Weighted clusters for the spin-1/2 XXZ model in a field on a 1/4-depleted square lattice, J = (0.5, 0.3, 1, 0.3), Δ = 3, h = 0.6

Spins 1/2 sit on an infinite square lattice with 1/4 of its sites removed. Its 2D cell has six sites (A, B1, B2, C, D1, D2), and C(1,0) is C shifted by (1,0) cells. Each cell's eight bonds form four symmetry classes:
class 1, J₁ = 0.5: A–C, A–C(1,0) (making chains)
class 2, J₂ = 0.3: B1–B2, B1–B2(−1,0) (making chains)
class 3, J₃ = 1: B1–D1, B2–D2(0,−1) (making dimers)
class 4, J₄ = 0.3: A–D1, A–D2 (making three-site paths)
H = Σ J (SˣᵢSˣⱼ + SʸᵢSʸⱼ + Δ SᶻᵢSᶻⱼ) − h Σ Sᶻᵢ counts each bond once, with Δ = 3, h = 0.6 and ħ = 1. Bound the ground-state energy per site, e.

Bounds are rounded outwards (lower ones down, upper ones up), and the levels in the term-by-term sum down. Gaps and percentages come from the printed numbers.

Let t₁, t₂, t₃, t₄ be the means of ⟨SˣSˣ + SʸSʸ⟩ over each class, z₁, z₂, z₃, z₄ those of ⟨SᶻSᶻ⟩ over each class and m(A), m(B), m(C), m(D) those of ⟨Sᶻ⟩ over each letter's sites. Then e = (1/6)t₁ + 0.1 t₂ + (1/3)t₃ + 0.1 t₄ + 0.5 z₁ + 0.3 z₂ + z₃ + 0.3 z₄ − 0.1 m(A) − 0.2 m(B) − 0.1 m(C) − 0.2 m(D). Let each bond take the field 0.375 |J| from an A site, 0.375 |J| from a B site, 0.6 |J| from a C site and (6/13)|J| from a D site. One bond splits by its total Sᶻ, with levels −0.63125, −0.11875, 0.13125, 0.61875 in class 1; −0.375, −0.075, 0.1125, 0.3375 in class 2; −0.75 ± √(0.5² + (9/208)²), 69/208, 243/208 in class 3; −0.225 ± √(0.15² + (27/2080)²), 207/2080, 729/2080 in class 4. Term by term, e ≥ −(1/3) × 0.6313 − (1/3) × 0.375 − (1/3) × 1.2519 − (1/3) × 0.3756 > −0.8780.

Any state bounds e from above. These repeat a unit along the given cell vectors, perhaps with commuting or disjoint gates on top, so that interval arithmetic can evaluate them on the infinite lattice.
optimized unit | repeated by | e ≤
twelve unentangled spins | (1,2) (1,0) | −0.525 + 10⁻⁶
twelve spins with 16 commuting gates exp(−iθSᶻSᶻ), one a bond, in local axes | (1,2) (1,0) | −0.5952
one 16-site and one 8-site cluster | (2,0) (0,2) | −0.5939
one 16-site and one 8-site cluster joined by five 4-site gates | (2,0) (0,2) | −0.5980

For Anderson's cluster bound, spread one cell's total couplings, 1 for t₁, 0.6 for t₂, 2 for t₃, 0.6 for t₄, 3 for z₁, 1.8 for z₂, 6 for z₃, 1.8 for z₄, −0.6 for m(A), −1.2 for m(B), −0.6 for m(C) and −1.2 for m(D), over the matching terms in a cluster, to make an operator W. Averaged over its symmetry copies, ⟨W⟩ = 6e in the ground state, so e ≥ λ/6 for its lowest eigenvalue λ. The weights can be tuned, and other terms added with weights that cancel over equivalent places, since neither changes that average. These are five of 36 clusters tried with tuned weights, each the best trade-off of bound and simplicity in its size range, except III, picked as a weaker contrast:
I, B1 with its three neighbours and five further sites: B1, D1, A, B2, B2(−1,0), D2(0,−1), D2(−1,−1), C, C(1,0)
II, D1 with its two neighbours and eight further sites: D1, A, B1, B2, B2(−1,0), C, C(1,0), A(1,0), A(−1,0), D2(0,−1), D2(−1,−1)
III, A with its four neighbours and six further sites: A, C, C(1,0), D1, D2, B1, B2(0,1), B2, B1(0,1), B2(−1,0), B1(1,1)
IV, D1 with its two neighbours and nine further sites: D1, A, B1, D2, B2, B2(−1,0), C, C(1,0), A(1,0), A(−1,0), D2(0,−1), D2(−1,−1)
V, D1 with its two neighbours and eleven further sites: D1, A, B1, D2, B2, B2(−1,0), C, C(1,0), A(1,0), A(−1,0), B1(1,0), B1(−1,0), D2(0,−1), D2(−1,−1)

The table has certified lower bounds on e, with the number of free weights in brackets. The gap is from a row's best bound to the best trial state's energy, relative to that energy's magnitude, 0.5980.
cluster | sites | bonds by class | equal weights | tuned weights | added pair terms | added three-site terms | gap | seconds
I | 9 | 2+2+3+1 | −0.6249 | −0.6079 (4) | −0.6078 (6) | −0.6075 (14) | 1.6% | 1
II | 11 | 4+2+3+1 | −0.6310 | −0.6031 (7) | −0.6030 (13) | −0.6018 (36) | 0.64% | 4
III | 11 | 2+4+2+2 | −0.7360 | −0.6191 (1) | none free | none free | 3.5% | 2
IV | 12 | 4+2+3+2 | −0.6540 | −0.6028 (10) | −0.6015 (20) | −0.6003 (68) | 0.38% | 12
V | 14 | 4+4+3+2 | −0.6849 | −0.6025 (13) | −0.6010 (35) | not run | 0.50% | 31
On IV, tuned weights close 91% of the gap from −0.6540, added pair terms 2.3% and added three-site terms 2.1%. The 9 sites of I beat the 11 of III by 0.0116.

Number the sites of I from 1 to 9. Each row's terms share its weight evenly.
for | terms | equal weight | mean in a ground state of that W | tuned weight
t₁ | 3–8, 3–9 | 1 | −0.202 | 1
t₂ | 1–4, 1–5 | 0.6 | −0.044 | 0.6
t₃ | 1–2 | 2/3 | −0.288 | 1.489
t₃ | 4–6, 5–7 | 4/3 | −0.441 | 0.511
t₄ | 2–3 | 0.6 | −0.104 | 0.6
z₁ | 3–8, 3–9 | 3 | −0.213 | 3
z₂ | 1–4, 1–5 | 1.8 | −0.111 | 1.8
z₃ | 1–2 | 2 | −0.241 | 6.216
z₃ | 4–6, 5–7 | 4 | −0.249 | −0.216
z₄ | 2–3 | 1.8 | −0.180 | 1.8
m(A) | 3 | −0.6 | −0.367 | −0.6
m(B) | 1 | −0.4 | −0.350 | −1.227
m(B) | 4, 5 | −0.8 | 0.202 | 0.027
m(C) | 8, 9 | −0.6 | 0.438 | −0.6
m(D) | 2 | −0.4 | 0.345 | −1.184
m(D) | 6, 7 | −0.8 | −0.205 | −0.016
Equal weights let m(B) be −0.350 on site 1 but 0.202 on the equivalent site 4. Tuning gives these two terms the weights −1.2 and 0.014, and both means become −0.003 in a mixture of the tuned W's lowest states. For total Sᶻ = −3/2, −1/2, 1/2, 3/2, 5/2, W's lowest levels are −3.6461, −3.6467, −3.6472, −3.6422, −3.6467, and no other sector goes below the least of them. With these rounded weights, interval Cholesky factorization proves W ≥ −3.6472, so e ≥ −0.6079.

The best lower bound is the table's entry for IV with added three-site terms, whose certificate isn't printed. So −0.6003 ≤ e ≤ −0.5980, which is 0.0730 to 0.0753 below the unentangled state's −0.525. Diagonalizing 12 sites with periods (2,0) (1,1) gives an uncertified −0.5826, which the upper bound rules out for the infinite lattice.
uncertified mean | optimum of cluster IV | best trial state | difference × coefficient in e
t₁ | −0.1371 | −0.1129 | 0.0040
t₂ | −0.0307 | −0.0287 | 0.0002
t₃ | −0.3587 | −0.3468 | 0.0040
t₄ | −0.0392 | −0.0354 | 0.0004
z₁ | −0.2297 | −0.2352 | −0.0028
z₂ | −0.1333 | −0.1366 | −0.0010
z₃ | −0.2479 | −0.2482 | −0.0003
z₄ | −0.1594 | −0.1682 | −0.0026
m(A) | −0.0022 | 0.0000 | −0.0002
m(B) | −0.0001 | 0.0000 | −0.00002
m(C) | 0.0052 | 0.0000 | 0.0005
m(D) | 0.0002 | 0.0000 | 0.00004
The last column adds up to 0.0022, which differs from cluster IV's gap of 0.0023 owing to rounding.

Retuning cluster IV, without added terms, at other values of h gives these bounds, beside some of its uncertified means:
h | e ≥ | m(A) | m(B) | m(C) | m(D)
0 | −0.6013 | 0.0001 | 0.00 | −0.0001 | 0.00
0.2 | −0.6015 | 0.001 | 0.001 | 0.01 | 0.0004
0.4 | −0.6020 | 0.002 | 0.001 | 0.01 | 0.001
0.8 | −0.6039 | 0.002 | 0.002 | 0.03 | 0.002
1 | −0.6056 | −0.003 | 0.002 | 0.05 | 0.003
1.4 | −0.6157 | 0.01 | 0.01 | 0.24 | 0.01
Used as a trial state at another h, the original ground state has energy e + (−(1/6)m(A) − (1/3)m(B) − (1/6)m(C) − (1/3)m(D))(h − 0.6), which can't be below that row's bound. Since e ≤ −0.5980, h = 1 gives (1/6)m(A) + (1/3)m(B) + (1/6)m(C) + (1/3)m(D) ≤ (−0.6056 + 0.5980)/(−0.4) ≤ 0.019 and h = 0 gives (1/6)m(A) + (1/3)m(B) + (1/6)m(C) + (1/3)m(D) ≥ (−0.6013 + 0.5980)/0.6 ≥ −0.006.